Rydberg blockade on a king's graph with vacancies (14 atoms), at detuning Δ = 2

14 atoms sit on a square grid of spacing 1 (dots are empty):
  .  1  2  .  3
  4  5  .  6  7
  .  8  9 10 11
  .  . 12 13 14
A radius of 1.6 blockades 30 pairs. No such pair may be doubly excited. In units of half the Rabi frequency, H = −Σ σˣᵢ − Δk on the allowed configurations, where k counts excited atoms and Δ = 2. Bound the lowest energy E₀.

Bounds, including those on Hψ/ψ, ⟨k⟩ and the cliques' levels, are rounded outwards (lower ones down, upper ones up). Widths come from the printed bounds.

Keeping the blockade only inside the cliques {1,2,5}, {3,6,7}, {4}, {8,9,12}, {10,11,13,14} enlarges the space, which can only lower the energy. Each clique is then a superatom whose drive grows as √size, with lowest level −(2 + √(4 + 4×4))/2 > −3.237, −(2 + √(4 + 4×3))/2 = −3 and −(2 + √(4 + 4×1))/2 > −2.415, so E₀ ≥ −3.237 − 3×3 − 2.415 = −14.652.

Off-diagonal elements are ≤ 0, so E₀ ≥ min Hψ/ψ for any ψ > 0 (Barta). The N(k) configurations with k excitations leave at most F(k) atoms free to be excited. Take ψ = 1ᵏ. Then Hψ/ψ (last column) is lowest for an excited set that leaves the most free:
k | N | such a set | its free atoms | F | −k − 2k − F ≥
0 | 1 | {} | {1…14} | 14 | −14
1 | 14 | {3} | {1,2,4,5,8…14} | 11 | −14
2 | 61 | {2,3} | {4,8…14} | 8 | −14
3 | 97 | {2,3,4} | {9…14} | 6 | −15
4 | 52 | {2,3,4,9} | {11,14} | 2 | −14
5 | 6 | {2,3,4,9,11} | {} | 0 | −15
So this ψ gives E₀ ≥ −15.00. From above, ψ = 1.7ᵏ weights the rows by N×2.89ᵏ ≈ 1, 40.5, 509, 2341, 3627, 1210. The unrounded weights give ⟨k⟩ ≥ 3.7055, so E₀ ≤ −(2 + 2/1.7)⟨k⟩ ≤ −11.77.

Now let ψ be any function of k. Barta gives E₀ ≥ −14.48 if every ratio r(k) = ψ(k+1)/ψ(k) has F(k)r(k) ≤ 14.48 − 2k − k/r(k−1). Rounding each down:
  r(0) = 14.48/14 → 1.034
  r(1) = (14.48 − 2 − 1/1.034)/11 → 1.046
  r(2) = (14.48 − 4 − 2/1.046)/8 → 1.07
  r(3) = (14.48 − 6 − 3/1.07)/6 → 0.946
  r(4) = (14.48 − 8 − 4/0.946)/2 → 1.125
and finally 14.48 − 10 − 5/1.125 ≈ 0.036 ≥ 0. This is a tridiagonal eigenproblem with squared off-diagonals (k+1)F(k) = 14, 22, 24, 24, 10. Rayleigh's upper bound replaces F(k) by its mean (k+1)N(k+1)/N(k), giving 14, 2²×61/14 ≈ 17.4, 3²×97/61 ≈ 14.3, 4²×52/97 ≈ 8.58, 5²×6/52 ≈ 2.88.

Or each excited atom brings its own factor:
atoms | neighbours | factor | true occupation ≈
3 | 3: {6,7} | 1.21 | 0.60
1 | 1: {2,4,5} | 0.74 | 0.005
2 | 2: {1,5,6} | 1.61 | 0.83
4 | 4: {1,5,8} | 1.61 | 0.83
14 | 14: {10,11,13} | 1.2 | 0.57
7 | 7: {3,6,10,11} | 1.14 | 0.20
8 | 8: {4,5,9,12} | 0.74 | 0.01
12 | 12: {8,9,10,13} | 1.17 | 0.39
5 | 5: {1,2,4,8,9} | 0.37 | 0.002
11 | 11: {6,7,10,13,14} | 1.13 | 0.21
13 | 13: {9,10,11,12,14} | 0.6 | 0.01
6 | 6: {2,3,7,9,10,11} | 0.7 | 0.002
9 | 9: {5,6,8,10,12,13} | 1.17 | 0.37
10 | 10: {6,7,9,11,12,13,14} | 0.44 | 0.004
Of the 231 configurations, none is worse than the first of these three:
  none excited, all free: −2×0.74 − 2×1.61 − 1.21 − 0.37 − 0.7 − 1.14 − 2×1.17 − 0.44 − 1.13 − 0.6 − 1.2 ≥ −13.830
  {5,6,12,14} excited, none free: −8 − 1/0.37 − 1/0.7 − 1/1.17 − 1/1.2 ≥ −13.820
  {2,3,4,11,12} excited, none free: −10 − 2/1.61 − 1/1.21 − 1/1.13 − 1/1.17 ≥ −13.809
So E₀ ≥ −13.830, against −15.00 with one factor.

Barta's and Rayleigh's bounds, each optimized separately, with parameters counted after symmetry and widths relative to the 2.9168 that driving provably gains below −10:
  ψ(k), from the two tridiagonal eigenvalues (5 parameters): [−14.4714, −11.9303], 87%
  a factor per excited atom (14 parameters): [−13.8124, −12.8923], 32%
  × a function of k (18 parameters): [−13.4062, −12.8944], 18%
  × a factor per free atom (30 parameters, 0.1 s): [−12.9955, −12.9148], 2.8%
  × pair factors at distance 2 in the blockade graph (55 parameters, 0.2 s): [−12.9673, −12.9153], 1.8%
  eigenvector (all 231 configurations): [−12.9169, −12.9168]

Eigenvectors also give E₀ ≥ −11.9335 at Δ = 1.75 and −13.938 at 2.25. By concavity in Δ, the ground state's ⟨k⟩ lies between 4(12.9168 − 11.9335) = 3.9332 and 4(13.938 − 12.9168) = 4.0848.